Forces and potentials from energy bounds for ¹Σg⁺, ³Σu⁺ and ¹Σu⁺ in B₂⁸⁺ at R = 1 bohr

Two electrons move in the continuum around fixed nuclei: B(1) and B(2) are a distance R apart, where R = 1. In atomic units Ĥ = h₁ + h₂ + 1/r₁₂, with h = −∇²/2 − 5/r_B(1) − 5/r_B(2). Energies omit the nuclear repulsion, 25/1 = 25. The point group is D∞h, of whose rotations about the z axis only multiples of 45° are used to sort the states. In each of the sectors ¹Σg⁺ (totally symmetric), ³Σu⁺ (transforming like z) and ¹Σu⁺, the levels are E₀ ≤ E₁ ≤ …, with each multiplet counted once. What does an enclosure of E₀ prove about the exact state?

Bounds are rounded outwards (lower ones and ρ down, upper ones up), and the factor 2λ + 2c − s is rounded up. Relative widths come from the printed numbers.

Certified lower bounds on the levels of h include −18.116 (1σg), −16.939 (1σu), −7.652 (2σg) and −5.903 (2σu). Their sums bound the levels of Ĥ, as the repulsion is positive. Bazley's projection, 1/r₁₂ ≥ (Q r₁₂ Q)⁻¹ with Q spanned by the pairs of 35 orbitals, restores part of it:

sector | some low configurations without repulsion | Bazley's E₀ ≥ | Bazley's E₁ ≥
¹Σg⁺ | (1σg)² −36.232, (1σu)² −33.878, 1σg 2σg −25.768 | −34.619 | −31.722
³Σu⁺ | 1σg 1σu −35.055, 1σu 2σg −24.591, 1σg 2σu −24.019 | −34.019 | −23.391
¹Σu⁺ | 1σg 1σu −35.055, 1σu 2σg −24.591, 1σg 2σu −24.019 | −32.351 | −23.234

A normalized ψ of K correlated Gaussians has λ = ⟨Ĥ⟩ and r = (Ĥ − λ)ψ. Even with half its kinetic energy, h is certified to stay above −33. So with T the electrons' kinetic energy and any s > 0, Ĥ + c ≥ (T + s)/2 for c = 66 + s/2. Given ρ ≤ E₁ and μ ≥ ⟨r|(Ĥ + c)⁻¹|r⟩, the weighted Temple inequality bounds λ − E₀ by ε = μ(ρ + c)/(ρ − λ). Where Bazley's bound on E₀ is closer, ε is the distance to that. The part χ of ψ orthogonal to the exact state lies above ρ and has ⟨χ|Ĥ − E₀|χ⟩ ≤ ε, so ‖χ‖² ≤ b = ε/(ρ − λ) and ⟨χ|T|χ⟩ ≤ τ = 2ε + (2λ + 2c − s)b. By hydrogen's inequality ⟨χ|1/r|χ⟩ ≤ ‖χ‖‖∇χ‖, its 1/r₁₂ is at most √(bτ), and its Σ1/r over both electrons twice that. For an operator A ≥ 0, √⟨A⟩ obeys the triangle inequality, so the exact mean lies between the two values (√⟨ψ|A|ψ⟩ ± √⟨χ|A|χ⟩)², once the larger is divided by 1 − b. Each step is rounded outwards, with μ covering the rounding of λ, and each ± has one more unit in its last digit for the rounding of the root before it.

¹Σg⁺ has ρ = −31.73, s = 10 and c = 71. Some smaller bases give:

K | λ | μ | ε | b | τ | √(T in ψ) ± √τ | exact T
16 | −34.550 | 0.0189 | 0.069 | 0.0245 | 1.68 | 4.74 ± 1.31 | [11, 38]
32 | −34.5568 | 0.00174 | 0.0242 | 0.00857 | 0.588 | 4.739 ± 0.768 | [15, 31]
64 | −34.55744 | 9.66×10⁻⁵ | 0.00135 | 0.000478 | 0.0328 | 4.739 ± 0.183 | [20.7, 24.3]

At K = 128 (20 s), λ = −34.5574745 and μ = 7.01×10⁻⁶. Rounding up, ε = 0.0000974, b = 0.0000974/2.8274745 = 3.45×10⁻⁵, τ = 2·0.0000974 + 62.89·3.45×10⁻⁵ = 0.00237 and √(bτ) = 0.000286.

A | mean in ψ | its root ± √(bound in χ) | exact mean | relative width
T | 22.46128 | 4.7393 ± 0.0488 | [22.00, 22.93] | 4.1%
1/r₁₂ | 1.37791 | 1.1738 ± 0.0171 | [1.337, 1.419] | 6.0%
Σ1/r_B(1) | 5.83967 | 2.4165 ± 0.0241 | [5.72, 5.96] | 4.1%

³Σu⁺ has ρ = −23.391, s = 20 and c = 76. Some smaller bases give:

K | λ | μ | ε | b | τ | √(T in ψ) ± √τ | exact T
16 | −33.9987 | 0.00393 | 0.0195 | 0.00184 | 0.157 | 5.046 ± 0.398 | [21.6, 29.7]
32 | −34.00030 | 0.000343 | 0.00171 | 0.000162 | 0.0138 | 5.046 ± 0.119 | [24.2, 26.7]
64 | −34.0004380 | 1.84×10⁻⁵ | 0.0000913 | 8.61×10⁻⁶ | 0.000734 | 5.0456 ± 0.0272 | [25.18, 25.74]

At K = 128 (19 s), λ = −34.0004441 and μ = 2.21×10⁻⁶. Rounding up, ε = 0.0000110, b = 0.0000110/10.6094441 = 1.04×10⁻⁶, τ = 2·0.0000110 + 64.00·1.04×10⁻⁶ = 8.86×10⁻⁵ and √(bτ) = 9.60×10⁻⁶.

A | mean in ψ | its root ± √(bound in χ) | exact mean | relative width
T | 25.457655 | 5.04556 ± 0.00943 | [25.36, 25.56] | 0.79%
1/r₁₂ | 1.034746 | 1.01722 ± 0.00311 | [1.028, 1.042] | 1.4%
Σ1/r_B(1) | 6.049284 | 2.45953 ± 0.00440 | [6.027, 6.071] | 0.73%

¹Σu⁺ has ρ = −23.234, s = 20 and c = 76. Some smaller bases give:

K | λ | μ | ε | b | τ | √(T in ψ) ± √τ | exact T
16 | −32.0534 | 0.0106 | 0.0635 | 0.00721 | 0.617 | 4.766 ± 0.787 | [15, 32]
32 | −32.05787 | 0.000925 | 0.00554 | 0.000628 | 0.0538 | 4.766 ± 0.233 | [20.5, 25.1]
64 | −32.058222 | 6.06×10⁻⁵ | 0.000363 | 4.12×10⁻⁵ | 0.00353 | 4.7657 ± 0.0596 | [22.1, 23.3]

At K = 128 (18 s), λ = −32.0582432 and μ = 6.27×10⁻⁶. Rounding up, ε = 0.0000375, b = 0.0000375/8.8242432 = 4.25×10⁻⁶, τ = 2·0.0000375 + 67.89·4.25×10⁻⁶ = 0.000364 and √(bτ) = 3.94×10⁻⁵.

A | mean in ψ | its root ± √(bound in χ) | exact mean | relative width
T | 22.71213 | 4.7657 ± 0.0192 | [22.52, 22.90] | 1.7%
1/r₁₂ | 2.836467 | 1.68418 ± 0.00629 | [2.815, 2.858] | 1.5%
Σ1/r_B(1) | 5.760684 | 2.40014 ± 0.00889 | [5.718, 5.804] | 1.5%

The total energy E is E₀ ∈ [λ − ε, λ] plus the centres' own 25. The virial theorem gives the force on a uniform stretch, −R dE/dR = E + ⟨T⟩:

state | E | E + ⟨T⟩ | dE/dR | the frame tends to
¹Σg⁺ | [−9.5576, −9.5574] | [12.4424, 13.3726] | [−13.38, −12.44] | expand
³Σu⁺ | [−9.0005, −9.0004] | [16.3595, 16.5596] | [−16.56, −16.35] | expand
¹Σu⁺ | [−7.0583, −7.0582] | [15.4617, 15.8418] | [−15.85, −15.46] | expand

The exact means are ordered (with overlapping ones in braces) as follows.
T: {¹Σg⁺, ¹Σu⁺} < ³Σu⁺
1/r₁₂: ³Σu⁺ < ¹Σg⁺ < ¹Σu⁺
Σ1/r_B(1): {¹Σu⁺, ¹Σg⁺} < ³Σu⁺